Bose–Hubbard model on the square lattice at filling 1

Each site of the infinite square lattice holds any number of bosons, n = b†b. A site has 4 neighbours.
H = −Σ_⟨ij⟩ K_ij + Σ u_i, with K_ij = b_i†b_j + h.c. and u = 15n(n − 1).
Bound e, the lowest energy per site at mean density ⟨n⟩ = 1.

Bounds and percentage ranges are rounded outwards (lower ends down, upper ends up). Gaps and other percentages come from the printed numbers.

Anderson's bound writes H as a sum of overlapping cluster Hamiltonians h, each at least its lowest level. A chemical potential handles the density: replacing u by v = u − 2n shifts e by −2. Each h conserves N = Σ n, so small N can be diagonalized (levels at or near the minimum are rounded down, to certified floors). For the tail of large N, h is bounded by a sum of one-site floors, since ±K_ij ≤ n_i + n_j.
A bond has h = −K₁₂ + ¼(v₁ + v₂). On |1, 1⟩, |2, 0⟩ (symmetrized) it is [−1, −2; −2, 13/2]. For N = 0…2 the lowest levels are 0, −1.5001, −1.5001. For whole n the floor is 3.75n² − 5.25n ≥ 5n − 6.5 on each end, so h ≥ 5N − 13, which is at least 2 from N = 3 on. So e ≥ 2 + 2 × (−1.5001) ≥ −1.001.

For the star of bonds around a site, let h be 0.8u − 11.04n at the centre, plus the mean of 0.2u − 2.06n − 2K over its 4 neighbours. For N = 0…9 the lowest levels are 0, −11.134, −11.879, −12.524, −13.062, −13.4688, −12.882, −12.096, −11.116, −9.903. For whole n the floor is 12n² − 25.04n ≥ 2n − 15.04 on the centre and 0.75n² − 1.765n ≥ 2n − 4.545 on each of 4 tips, so h ≥ 2N − 33.22, which is at least −13.22 from N = 10 on. The stars add up to H with u replaced by u − 13.1n, so e ≥ 13.1 − 13.4688 ≥ −0.369.

Trial states bound e from above. The best Gutzwiller product of one-site states that was found has n = 1. On-site energy 0 and hopping 0 give e ≤ 0.000. Products of clusters of 2 sites, holding 1/4 of the bonds, give −0.066. Those of 4 sites, holding 1/2 of the bonds, give −0.134. A pair gas starts from n = 1 everywhere, with energy 0. Exciting a bond to (|2, 0⟩ + |0, 2⟩)/√2 costs Δ = 30, with matrix element τ = 2. Let ψ be the square root of a distribution that excites disjoint bonds with weight y² each, y = 0.065. As ψ ≥ 0 and no off-diagonal element of H is positive, other hops can be dropped, and a bond that is excited with probability w adds at most w(Δ − 2τ/y). The monomer–dimer recursion gives w ≥ 0.004104. With 2 bonds per site that adds at most −0.258, so e ≤ −0.258.

In the table, a cluster's bonds first have equal weights within a class, each with its share of its ends. Then each u, n and bond gets its own weight. The chemical potential is optimized for every entry. Sectors up to the listed N are certified one by one, on symmetric states, which hold the lowest level by Perron–Frobenius. A double star is a bond and every bond that touches it. 'With all neighbours' adds every adjacent site, and all bonds among them. Gaps from the reweighted bounds to −0.258 are relative to T = 0.505, the size of the retained hopping energy in the pair gas.
clusters | sites | N ≤ | states in the largest sector | e ≥ (equal) | e ≥ (reweighted) | gap | seconds
bonds | 2 | 24 | 13 | −1.001 | −1.001 | 147% | 0.08
4-rings | 4 | 8 | 29 | −0.554 | −0.554 | 59% | 0.05
stars | 5 | 9 | 71 | −0.451 | −0.369 | 22% | 0.2
two 4-rings on one bond | 6 | 11 | 1120 | −0.464 | −0.403 | 29% | 0.5
double stars | 8 | 17 | 11514 | −0.420 | −0.327 | 14% | 7
bonds with all neighbours | 8 | 17 | 88605 | −0.414 | −0.322 | 13% | 53

Once averaged over the lattice's symmetries, a state has the same ⟨n⟩, ⟨u⟩ and ⟨K⟩ throughout each class, and reweighting exploits that. The optimum of the equally weighted bonds with all neighbours has these uncertified averages:
part | averages | its best share of the class's u or K
α: 2 sites of degree 4 | ⟨n⟩ = 1.00, ⟨u⟩ = 0.52 | 0.85
β: 2 sites of degree 1 | ⟨n⟩ = 1.00, ⟨u⟩ = 0.20 | 0.02
γ: 4 sites of degree 2 | ⟨n⟩ = 1.00, ⟨u⟩ = 0.42 | 0.13
1 bond α–α | ⟨K⟩ = 0.32 | 0.26
2 bonds α–β | ⟨K⟩ = 0.44 | 0.22
4 bonds α–γ | ⟨K⟩ = 0.39 | 0.49
2 bonds γ–γ | ⟨K⟩ = 0.54 | 0.03
After reweighting, ⟨u⟩ = 0.40 on sites and ⟨K⟩ = 0.36 on bonds. Leaving the weights of n, of u or of the bonds unoptimized gives −0.369, −0.401 or −0.389. With all weights free, also making equivalent sites agree on every P(n) up to n = 4 adds nothing visible. At the reweighted optimum (−0.322) the 8-site cluster has N = 8. Thus −0.322 ≤ e ≤ −0.258, and the Gutzwiller bound is too high by 51% to 64% of T.

With the hopping scaled by s, using reweighted stars:
s | e ≥ | Gutzwiller e ≤ | its largest |⟨b⟩|
1/4 | −0.019 | 0.000 | 0
1/2 | −0.079 | 0.000 | 0
3/4 | −0.191 | 0.000 | 0
5/4 | −0.624 | 0.000 | 0
3/2 | −0.965 | −0.100 | 0.47
2 | −1.908 | −0.858 | 0.71
As e is concave in s, the true hopping energy at s = 1 is at least (−0.965 + 0.258)/0.5 = −1.414 and at most (−0.258 + 0.079)/0.5 = −0.358.